A sum of squares for three coupled anharmonic coordinates

(a) A particle in three dimensions has H = −∇² + V with V = x⁴/2 + x²y²/2 + y⁴/4 + 2y²z² + 2z⁴ (ħ²/2m = 1). E₀ is its lowest energy. Enclose E₀ between a sum of squares and a Gaussian.
(b) As in (a), with V = x⁴ + x²y²/2 + y⁴/4 + 2y²z² + 2z⁴.
(c) As in (a), with V = 2x⁴ + x²y²/2 + y⁴/4 + 2y²z² + 2z⁴.

Bounds are rounded outwards (lower ones down, upper ones up). Gaps and percentages come from the rounded numbers as printed.

(a) For any real vector field W, H = ΣAᵢ†Aᵢ + U with Aᵢ = ∂ᵢ + Wᵢ and U = V + div W − |W|². So E₀ ≥ min U.

W = (x, y, z) has div W = 3 and |W|² = x² + y² + z², so
  U = x⁴/2 + x²y²/2 + y⁴/4 + 2y²z² + 2z⁴ − x² − y² − z² + 3
    = (1/2)(x² + y²/2 − 1)² + (1/8)(y² + 4z² − 2)² + y²z² + z² + 2
and E₀ ≥ 2.

W = (x, y, 7z/5) has div W = 17/5 and |W|² = x² + y² + 49z²/25, so
  U = x⁴/2 + x²y²/2 + y⁴/4 + 2y²z² + 2z⁴ − x² − y² − 49z²/25 + 17/5
    = (1/2)(x² + y²/2 − 1)² + (1/8)(y² + 16z²/5 − 2)² + (18/25)(z² − 1/4)² + 6y²z²/5 + 471/200
and E₀ ≥ 471/200 > 2.35.

Upper bound. Let ψ² be Gaussian with variances (α, β, δ) and mean 0, so that its kinetic energy is 1/(4α) + 1/(4β) + 1/(4δ). Here ⟨V⟩ = 3α²/2 + αβ/2 + 3β²/4 + 2βδ + 6δ². With α = 2/5, β = 2/5 and δ = 3/10, E₀ ≤ (5/8 + 5/8 + 5/6) + (6/25 + 2/25 + 3/25 + 6/25 + 27/50) = 991/300 < 3.31.

So 2.35 ≤ E₀ ≤ 3.31, a gap of 30% of the zero-point energy. Numerically (uncertified) E₀ ≈ 3.211. On the same scale the lower bounds 2.00 and 2.35 miss it by 38% and 27%, and the upper by 3.1%.

(b) W = (x, y, z) has div W = 3 and |W|² = x² + y² + z², so
  U = x⁴ + x²y²/2 + y⁴/4 + 2y²z² + 2z⁴ − x² − y² − z² + 3
    = (x² + y²/4 − 1/2)² + (3/16)(y² + 8z²/3 − 2)² + 2z⁴/3 + y²z² + z² + 2
and E₀ ≥ 2.

W = (5x/4, y, 3z/2) has div W = 15/4 and |W|² = 25x²/16 + y² + 9z²/4, so
  U = x⁴ + x²y²/2 + y⁴/4 + 2y²z² + 2z⁴ − 25x²/16 − y² − 9z²/4 + 15/4
    = (x² + y²/4 − 25/32)² + (3/16)(y² + 8z²/3 − 13/8)² + (2/3)(z² − 15/32)² + y²z² + 1279/512
and E₀ ≥ 1279/512 > 2.49.

Upper bound. Here ⟨V⟩ = 3α² + αβ/2 + 3β²/4 + 2βδ + 6δ². With α = 1/3, β = 1/2 and δ = 1/4, E₀ ≤ (3/4 + 1/2 + 1) + (1/3 + 1/12 + 3/16 + 1/4 + 3/8) = 167/48 < 3.48.

So 2.49 ≤ E₀ ≤ 3.48, a gap of 29% of the zero-point energy. Numerically (uncertified) E₀ ≈ 3.411. On the same scale the lower bounds 2.00 and 2.49 miss it by 41% and 27%, and the upper by 2.0%.

(c) W = (x, y, z) has div W = 3 and |W|² = x² + y² + z², so
  U = 2x⁴ + x²y²/2 + y⁴/4 + 2y²z² + 2z⁴ − x² − y² − z² + 3
    = 2(x² + y²/8 − z²/4 − 1/4)² + (7/32)(y² + 18z²/7 − 2)² + 3z⁴/7 + x²z² + y²z² + z² + 2
and E₀ ≥ 2.

W = (4x/3, 5y/6, 4z/3) has div W = 7/2 and |W|² = 16x²/9 + 25y²/36 + 16z²/9, so
  U = 2x⁴ + x²y²/2 + y⁴/4 + 2y²z² + 2z⁴ − 16x²/9 − 25y²/36 − 16z²/9 + 7/2
    = 2(x² + y²/8 − 4/9)² + (7/32)(y² + 16z²/7 − 68/63)² + (6/7)(z² − 11/27)² + y²z² + 658/243
and E₀ ≥ 658/243 > 2.70.

Upper bound. Here ⟨V⟩ = 6α² + αβ/2 + 3β²/4 + 2βδ + 6δ². With α = 1/4, β = 1/2 and δ = 1/4, E₀ ≤ (1 + 1/2 + 1) + (3/8 + 1/16 + 3/16 + 1/4 + 3/8) = 15/4 = 3.75.

So 2.70 ≤ E₀ ≤ 3.75, a gap of 29% of the zero-point energy. Numerically (uncertified) E₀ ≈ 3.672. On the same scale the lower bounds 2.00 and 2.70 miss it by 46% and 26%, and the upper by 2.1%.